Freezing one spin at a time: a lower bound for a 15-site piece of the square lattice in the Hubbard model

The sites, with one orbital each, lie on a square grid:

 1   2           3   4
 5   6   7   8   9  10  11
    12  13          14  15

The 18 nearest-neighbour bonds are 1–2, 3–4, 5–6–…–11, 12–13, 14–15, 1–5, 2–6, 3–9, 4–10, 6–12, 7–13, 10–14 and 11–15. The Hamiltonian is H = −t Σ hᵢⱼ + U Σ nᵢ↑nᵢ↓, where hᵢⱼ = Σσ (c†ᵢσ cⱼσ + h.c.) hops along a bond. Here t = 1 and U = 2, so energies are in units of t.

We bound E₀, the lowest energy of this finite lattice model with 12 electrons, from below using only 15×15 matrices.

Bounds are rounded outwards (lower ones down, upper ones up), unless marked “about”. Gaps and percentages come from the printed numbers.

The one-electron levels are ±2.5832, ±2.4495, ±1.6273, ±1.4142, ±0.8241 and 0 (five times), so 12 free electrons leave an open shell, with two in the five orbitals at 0. Minimizing the one-body part and the interaction separately gives about −17.80. From above, the best determinant found, which breaks spin symmetry with |n↑ − n↓| up to 0.59, gives −13.468 and a matrix-product state of bond dimension 200 gives E₀ ≤ −14.160, a correlation energy of 0.692.

Every multiplet has a state with six electrons of each spin. Write H = H↑ + H↓, where H↑ has the up spins' one-body terms and half of the interaction. The down electrons don't move in H↑ (a Falicov–Kimball model), so its minimum is found by freezing them on six sites, raising those by 1, and filling the lowest six levels. H↓ has the same minimum. There are 5,005 patterns, in 1,393 symmetry classes, and all were bounded in interval arithmetic in 0.09 s. These are the lowest eight and the highest two. A bond is cut if just one of its ends holds a frozen electron.

frozen on | equivalent patterns | bonds cut | moving electrons there | energy ≥
{2, 3, 5, 11, 13, 14} | 1 | 12 | 1.09 | −7.5386
{2, 3, 5, 11, 12, 14} | 2 | 12 | 1.09 | −7.5232
{2, 3, 4, 5, 11, 14} | 2 | 10 | 1.08 | −7.5109
{2, 3, 5, 7, 11, 14} | 2 | 13 | 1.13 | −7.4947
{1, 2, 3, 5, 11, 14} | 2 | 8 | 1.14 | −7.4931
{2, 3, 5, 6, 11, 14} | 2 | 10 | 1.16 | −7.4919
{2, 3, 5, 9, 11, 14} | 2 | 11 | 1.14 | −7.4862
{1, 2, 3, 11, 13, 14} | 4 | 10 | 1.10 | −7.4826
{3, 4, 7, 8, 9, 10} | 2 | 4 | not unique | −6.7628
{4, 6, 7, 8, 9, 12} | 2 | 8 | not unique | −6.7576

With {2, 3, 5, 11, 13, 14} frozen, the filled levels are −2.372, −2.177, −1.297, −1, −0.693 and 0, and the next is 0.301. Before rounding, the filled levels add up to the table's first energy, so E₀ ≥ 2×(−7.5386) = −15.0772. That closes 75% of the distance from −17.80 to the upper bound and leaves 133% of the correlation energy.

Nothing yet makes the frozen and the moving electrons share one density, as the two spins do at Sᶻ = 0 in any multiplet. Adding Σ wᵢ(nᵢ↑ − nᵢ↓) to H↑ and subtracting it from H↓ leaves H unchanged, and keeps the halves mirror images. A moving electron now pays wᵢ and a frozen one −wᵢ. The table gives mean densities per spin and site for the pattern above, each rounded on its own, and tuned values of w, with w₁ = 0.

equivalent sites | frozen | moving | trial state | w
1, 15 | 0 | 0.51 | 0.36 | 0
2, 5, 11, 14 | 1 | 0.19 | 0.48 | −0.03
3, 13 | 1 | 0.17 | 0.35 | −0.01
4, 12 | 0 | 0.66 | 0.38 | 0
6, 10 | 0 | 0.40 | 0.34 | 0.02
7, 9 | 0 | 0.64 | 0.38 | 0.04
8 | 0 | 0.49 | 0.45 | 0.11

lowest patterns now | bonds cut | filled levels' sum ≥ | Σw over the pattern | energy ≥
{2, 3, 5, 7, 11, 12} | 13 | −7.3974 | −0.06 | −7.3374
{1, 4, 6, 9, 11, 15} | 13 | −7.3072 | 0.03 | −7.3372
{2, 5, 7, 10, 11, 12} | 13 | −7.3661 | −0.03 | −7.3361
{2, 3, 7, 8, 11, 12} | 11 | −7.2558 | 0.08 | −7.3358
{1, 2, 4, 9, 11, 14} | 11 | −7.3857 | −0.05 | −7.3357
{1, 2, 7, 9, 10, 15} | 12 | −7.2650 | 0.07 | −7.3350

So E₀ ≥ 2×(−7.3374) = −14.6748, and the gap shrinks by 44%, to 74% of the correlation energy. For other U and electron numbers N the same steps give:

U | N | a lowest pattern at w = 0 | bonds cut | E₀ ≥ | with tuned w | E₀ ≤ (determinant)
−4 | 12 | {1, 3, 6, 8, 10, 15} | 16 | −33.949 | −33.685 | −31.136
0.5 | 12 | {2, 3, 5, 11, 13, 14} | 12 | −17.005 | −16.872 | −16.689
4 | 12 | {2, 3, 5, 11, 13, 14} | 12 | −13.323 | −12.824 | −10.162
8 | 12 | {1, 2, 5, 11, 14, 15} | 4 | −11.760 | −11.096 | −7.414
16 | 12 | {1, 2, 5, 11, 14, 15} | 4 | −11.050 | −10.416 | −6.687
2 | 6 | {3, 4, 12} | 4 | −12.817 | −12.531 | −12.063
2 | 8 | {2, 4, 8, 12} | 8 | −14.931 | −14.581 | −13.961
2 | 10 | {2, 3, 5, 11, 13} | 10 | −15.592 | −15.177 | −14.354
2 | 14 | {2, 4, 5, 7, 11, 12, 14} | 15 | −14.274 | −14.000 | −12.381
2 | 16 | {1, 3, 6, 7, 8, 10, 13, 15} | 15 | −12.274 | −12.000 | −10.381
2 | 18 | {1, 4, 6, 7, 8, 9, 10, 12, 15} | 12 | −9.078 | −8.675 | −7.468